A sum of squares for a compass model on a strip of three triangles

Each site has a spin ½ with Pauli matrices X, Y, Z, and a string is a product of these. Enclose the lowest eigenvalue E₀ of
  (a) H = −X₁X₂ − Z₁Z₃ − Y₂Y₃ − X₂X₄ − Z₃Z₄ − X₃X₅ − Y₄Y₅
  (b) H = −Z₁Z₂ − X₁X₃ − 2X₂X₃ − Y₂Y₄ − 2Z₃Z₄ − Y₃Y₅ − X₄X₅

Bounds are rounded outwards (lower ones down, upper ones up). Unless stated otherwise, percentages come from the rounded numbers as printed.

(a) Giving each term its own lowest eigenvalue, E₀ ≥ −7. The aim is to write the energy as a constant plus squares A†A, whose means cannot be negative. In A†A, two strings with real coefficients leave a cross term only if they commute, and a relative factor i reverses that. Take
  A₁ = 5 − 2X₂X₄ − 2Z₃Z₄ − 2X₃X₅ − 2Y₄Y₅ + iZ₂Y₃X₄ − iY₂X₃Z₄
    A₁†A₁ = 43 − 20X₂X₄ − 20Z₃Z₄ − 20X₃X₅ − 20Y₄Y₅ + 8X₂X₃X₄X₅ − 8Y₂Y₃ + 4Z₂Z₃X₄X₅ − 4Z₂Y₃Z₄Y₅ − 4Y₂X₃X₄Y₅
  A₂ = 2 − 6Y₂Y₃ + 4iZ₁Y₂X₃ − 5iX₁Z₂Y₃ + iZ₃X₄Y₅ − iX₂Z₄Y₅
    A₂†A₂ = 83 − 24Y₂Y₃ − 48Z₁Z₃ − 60X₁X₂ + 12Y₂X₃X₄Y₅ + 12Z₂Y₃Z₄Y₅
  A₃ = 2X₂X₄ − 2X₃X₅ + iY₂Z₃X₅ − iZ₁Y₃X₅
    A₃†A₃ = 10 − 8X₂X₃X₄X₅ − 4Z₂Z₃X₄X₅ − 4Y₂Y₃ − 4Z₁Z₃
Let W = 3A₁†A₁ + A₂†A₂ + 3A₃†A₃, and compare it with the energy term by term:
operator | coefficient in W | in 60H
X₁X₂ | −60 | −60
Z₁Z₃ | −48 + 3·(−4) = −60 | −60
Y₂Y₃ | 3·(−8) − 24 + 3·(−4) = −60 | −60
X₂X₄ | 3·(−20) = −60 | −60
Z₃Z₄ | 3·(−20) = −60 | −60
X₃X₅ | 3·(−20) = −60 | −60
Y₄Y₅ | 3·(−20) = −60 | −60
X₂X₃X₄X₅ | 3·8 + 3·(−8) = 0 | 0
Z₂Z₃X₄X₅ | 3·4 + 3·(−4) = 0 | 0
Z₂Y₃Z₄Y₅ | 3·(−4) + 12 = 0 | 0
Y₂X₃X₄Y₅ | 3·(−4) + 12 = 0 | 0
1 | 3·43 + 83 + 3·10 = 242 | 0
So 60H = W − 242. As ⟨W⟩ ≥ 0, E₀ ≥ −121/30 ≥ −4.0334.

For an upper bound, start from the uniform mixture with X₁X₂ = X₂X₄ = X₃X₅ = 1. With c = cos θ and s = sin θ, U = exp(iθG/2) has U†PU = cP + i·sPG if P anticommutes with G. Apply U in turn for
  G = Y₃Z₄X₅, c₁ = 15/17, s₁ = 8/17
  G = Y₁X₂Z₃, c₂ = 15/17, s₂ = 8/17
  G = X₂Z₄Y₅, c₃ = 15/17, s₃ = −8/17
  G = X₁Z₂Y₃, c₄ = 24/25, s₄ = −7/25
Only products of the fixed strings have nonzero means in the starting state, so ⟨X₁X₂⟩ = c₂c₄ = 72/85, ⟨Z₁Z₃⟩ = s₂ = 8/17, ⟨Y₂Y₃⟩ = −c₂s₄ = 21/85, ⟨X₂X₄⟩ = c₁c₃c₄ = 216/289, ⟨Z₃Z₄⟩ = s₁c₄ = 192/425, ⟨X₃X₅⟩ = c₁c₂c₃c₄ = 3240/4913, ⟨Y₄Y₅⟩ = −c₁s₃ = 120/289. This gives ⟨H⟩ = −72/85 − 8/17 − 21/85 − 216/289 − 192/425 − 3240/4913 − 120/289 ≤ −3.8385.

Hence −4.0334 ≤ E₀ ≤ −3.8385, a gap of 5.1% of the trial energy's depth below the spectrum's mean (at 0). Numerically (uncertified) E₀ ≈ −3.8983, so the lower bound has 69% of the slack. Of the unrounded lower bound's slack in the ground state, in shares rounded to add up, the squares in turn hold 34%, 25%, 41%.

(b) Term by term, E₀ ≥ −9. Take
  A₁ = 1 + 2iZ₂X₃Y₄ + 2iX₁Z₃Y₅ − 3iX₂Z₃Y₅ − 2X₁X₂
    A₁†A₁ = 22 − 16X₁X₂ − 12Y₂Y₃Y₄Y₅ − 8X₁Y₂X₃Y₄
  A₂ = 4 − 6Z₃Z₄ − 3X₄X₅ − iY₂Z₃X₄ + 3iX₂Y₃Z₄ + iY₂Z₄X₅ − 2iX₃Z₄Y₅
    A₂†A₂ = 76 − 48Z₃Z₄ − 24X₄X₅ − 18Y₂Y₄ − 36X₂X₃ − 24Y₃Y₅ − 18X₂Y₃Y₄X₅ + 4Y₂Y₃Y₄Y₅
  A₃ = 2 − 9X₂X₃ − 4iZ₁Y₂X₃ + iZ₂X₃Y₄ − 3iZ₃Y₄X₅ + 4X₁X₂
    A₃†A₃ = 127 − 36X₂X₃ + 16X₁X₂ − 72Z₁Z₂ − 18Y₂Y₄ + 54X₂Y₃Y₄X₅ − 72X₁X₃ + 8X₁Y₂X₃Y₄
Let W = A₁†A₁ + 3A₂†A₂ + A₃†A₃:
operator | in W | in 72H
Z₁Z₂ | −72 | −72
X₁X₃ | −72 | −72
X₂X₃ | 3·(−36) − 36 = −144 | −144
Y₂Y₄ | 3·(−18) − 18 = −72 | −72
Z₃Z₄ | 3·(−48) = −144 | −144
Y₃Y₅ | 3·(−24) = −72 | −72
X₄X₅ | 3·(−24) = −72 | −72
X₁X₂ | −16 + 16 = 0 | 0
Y₂Y₃Y₄Y₅ | −12 + 3·4 = 0 | 0
X₁Y₂X₃Y₄ | −8 + 8 = 0 | 0
X₂Y₃Y₄X₅ | 3·(−18) + 54 = 0 | 0
1 | 22 + 3·76 + 127 = 377 | 0
So 72H = W − 377. Thus E₀ ≥ −377/72 ≥ −5.2362.

For an upper bound, take these blocks side by side (unnormalized, with Z = 1 on ↑):
  3|↑↑⟩ + 2|↑↓⟩ + 2|↓↑⟩ + 3|↓↓⟩ on sites 1 and 2, with ⟨X₁⟩ = ⟨X₂⟩ = 12/13, ⟨Y₂⟩ = 0, ⟨Z₁Z₂⟩ = 5/13
  5|↑↑⟩ − 3|↑↓⟩ + 3|↓↑⟩ − 5|↓↓⟩ on sites 3 and 4, with ⟨X₃⟩ = 15/17, ⟨Y₃⟩ = ⟨Y₄⟩ = 0, ⟨X₄⟩ = −15/17, ⟨Z₃Z₄⟩ = 8/17
  |↑⟩ − |↓⟩ on site 5, with ⟨X₅⟩ = −1, ⟨Y₅⟩ = 0
A term's mean is the product of its parts' means in the blocks. This gives ⟨H⟩ = −5/13 − (12/13)·(15/17) − 2·(12/13)·(15/17) − 2·(8/17) − (−15/17)·(−1) = −1028/221 ≤ −4.6515.

Hence −5.2362 ≤ E₀ ≤ −4.6515, a gap of 13% of the trial energy's depth below the spectrum's mean (at 0). Numerically E₀ ≈ −5.0312, so the upper bound has 65% of the slack. The squares hold 14%, 56%, 30%.